A lower bound from overlapping impurity models for an 11-site piece of the triangular lattice in the Hubbard model

The sites, with one orbital each, lie on a triangular grid:

   1   2   3   4
 5       6       7
   8   9  10  11

The 14 nearest-neighbour bonds are 1–2–3–4, 8–9–10–11, 1–5, 2–6, 3–6, 4–7, 5–8, 6–9, 6–10 and 7–11. The Hamiltonian is H = −t Σ hᵢⱼ + U Σ nᵢ↑nᵢ↓, where hᵢⱼ = Σσ (c†ᵢσ cⱼσ + h.c.) hops along a bond. Here t = 1 and U = 4, so energies are in units of t.

We bound E₀, the lowest energy of this finite lattice model with 10 electrons, by writing H as small impurity models plus free electrons.

Bounds are rounded outwards (lower ones down, upper ones up). Gaps and their percentages come from the printed numbers.

The one-electron levels are −2.861, −1.618 (twice), −1.254, −0.618, 0.618 (twice), 1.115, 1.618 and 2 (twice), so 10 free electrons close a shell below a gap of 1.236. The best determinant found, which breaks spin symmetry with |n↑ − n↓| up to 0.74, gives −7.719 and a Lanczos vector of spin 0 over 213,444 determinants gives E₀ ≤ −9.299. The difference, 1.580, serves as the correlation energy.

Let P be the spin-summed density matrix of free electrons at a temperature τ. For τ = 1, the best of seven tried for single sites, the chemical potential is −0.23 and the occupations, each rounded from its full value, are 1.87, 1.60 (×2), 1.47, 1.19, 0.60 (×2), 0.41, 0.27 and 0.19 (×2). In P, site i is tied to just one other orbital, its bath fᵢ ∝ Σ Pᵢⱼcⱼ over j ≠ i. Since 4n↑n↓ = 2(n − 1)² + 2(n − 1), we take from H, for each site, the two-orbital piece 2(nᵢ − 1)² − vΣσ(c†ᵢσfᵢσ + h.c.) + a(nᵢ − 1) + b(Σσ f†ᵢσfᵢσ − 1), with fᵢ normalized. What remains has no interaction, and the lowest energies of all the parts add up to a lower bound, although the fᵢ overlap. A piece's lowest energy is taken over all electron numbers. Below, fᵢ is row i of 100P, rounded and without its smallest entries, for the first of the equivalent sites; v, a and b are tuned; and the slack is the piece's mean in the symmetry-averaged trial state less its bound.

sites | fᵢ ∝ | v | a | b | energy ≥ | slack
1, 4, 8, 11 | 41c₅ + 38c₂ − 5c₉ − 3c₄ + 2c₈ − 2c₁₀ | 0.57 | 0.6 | 0.1 | −0.5338 | 0.130
2, 3, 9, 10 | 38c₁ + 38c₃ + 36c₆ − 5c₈ − 3c₉ + 2c₅ − 2c₇ − 2c₁₀ − 2c₁₁ | 0.72 | 0.58 | −0.09 | −0.7891 | 0.163
5, 7 | 41c₁ + 41c₈ − 5c₆ + 2c₂ − 2c₃ + 2c₉ − 2c₁₀ | 0.64 | 0.58 | 0.05 | −0.6453 | 0.103
6 | 36c₂ + 36c₃ + 36c₉ + 36c₁₀ − 5c₅ − 5c₇ | 0.89 | 0.68 | −0.08 | −1.0910 | 0.151

The 11 pieces add up to at least −7.6732. H's one-body matrix less theirs has eigenvalues e = −1.191, −0.871, −0.660, −0.659 (twice), −0.656, −0.652, −0.651, −0.308, −0.182 and −0.132, and the remainder is Σ e(n − 1) over those orbitals, plus (U/2)(10 − 11) = −2. With 10 electrons Σ e(n − 1) is at least −1.459, so E₀ ≥ −2 − 1.459 − 7.6732 = −11.1322. The 11 pieces' slacks add up to 1.529, which is 83% of the 1.8332 between this and the upper bound. The pieces take so much hopping that the gap at the Fermi level shrinks from 1.236 to almost nothing in the remainder.

With P unrounded, τ sets how far the baths reach. A piece can also be a bond with its baths (orthogonalized to it and each other), any one-body terms and tuned shares of U. Each bound is found and verified in about 0.08 s for sites and 0.3 s for bonds, and gaps are shares of the correlation energy.

τ | neighbours' share of Σ Pᵢⱼ², i ≠ j | E₀ ≥ from 11 sites | gap | E₀ ≥ from 14 bonds | gap
0.1 | 86% | −11.845 | 161% | −10.626 | 84%
0.2 | 87% | −11.716 | 153% | −10.564 | 80%
0.3 | 90% | −11.494 | 139% | −10.442 | 72%
0.5 | 95% | −11.208 | 121% | −10.196 | 57%
0.7 | 97% | −11.103 | 114% | −10.049 | 47%
1 | 99% | −11.091 | 113% | −9.966 | 42%
2 | 99.9% | −11.223 | 122% | −10.113 | 52%

At τ = 1, the 20 connected triples with their baths (up to six orbitals, 26 s) give E₀ ≥ −9.609, a gap of 20%. Without baths, the bounds and gaps are −15.938 (420%) for sites, −13.951 (294%) for bonds, −11.478 (138%) for triples and −10.496 (76%) for connected sets of four. At best, −9.609 ≤ E₀ ≤ −9.299. At other U, the best of those temperatures give:

U | best determinant | E₀ ≤ | τ | E₀ ≥ from sites | gap | τ | E₀ ≥ from bonds | gap
0.5 | −14.7931 | −14.8326 | 0.1 | −14.9018 | 175% | 0.1 | −14.8576 | 63%
1 | −13.649 | −13.807 | 0.2 | −14.069 | 166% | 0.2 | −13.904 | 61%
2 | −11.365 | −11.996 | 0.5 | −12.800 | 127% | 0.7 | −12.297 | 48%
8 | −4.829 | −6.578 | 2 | −9.253 | 153% | 2 | −7.824 | 71%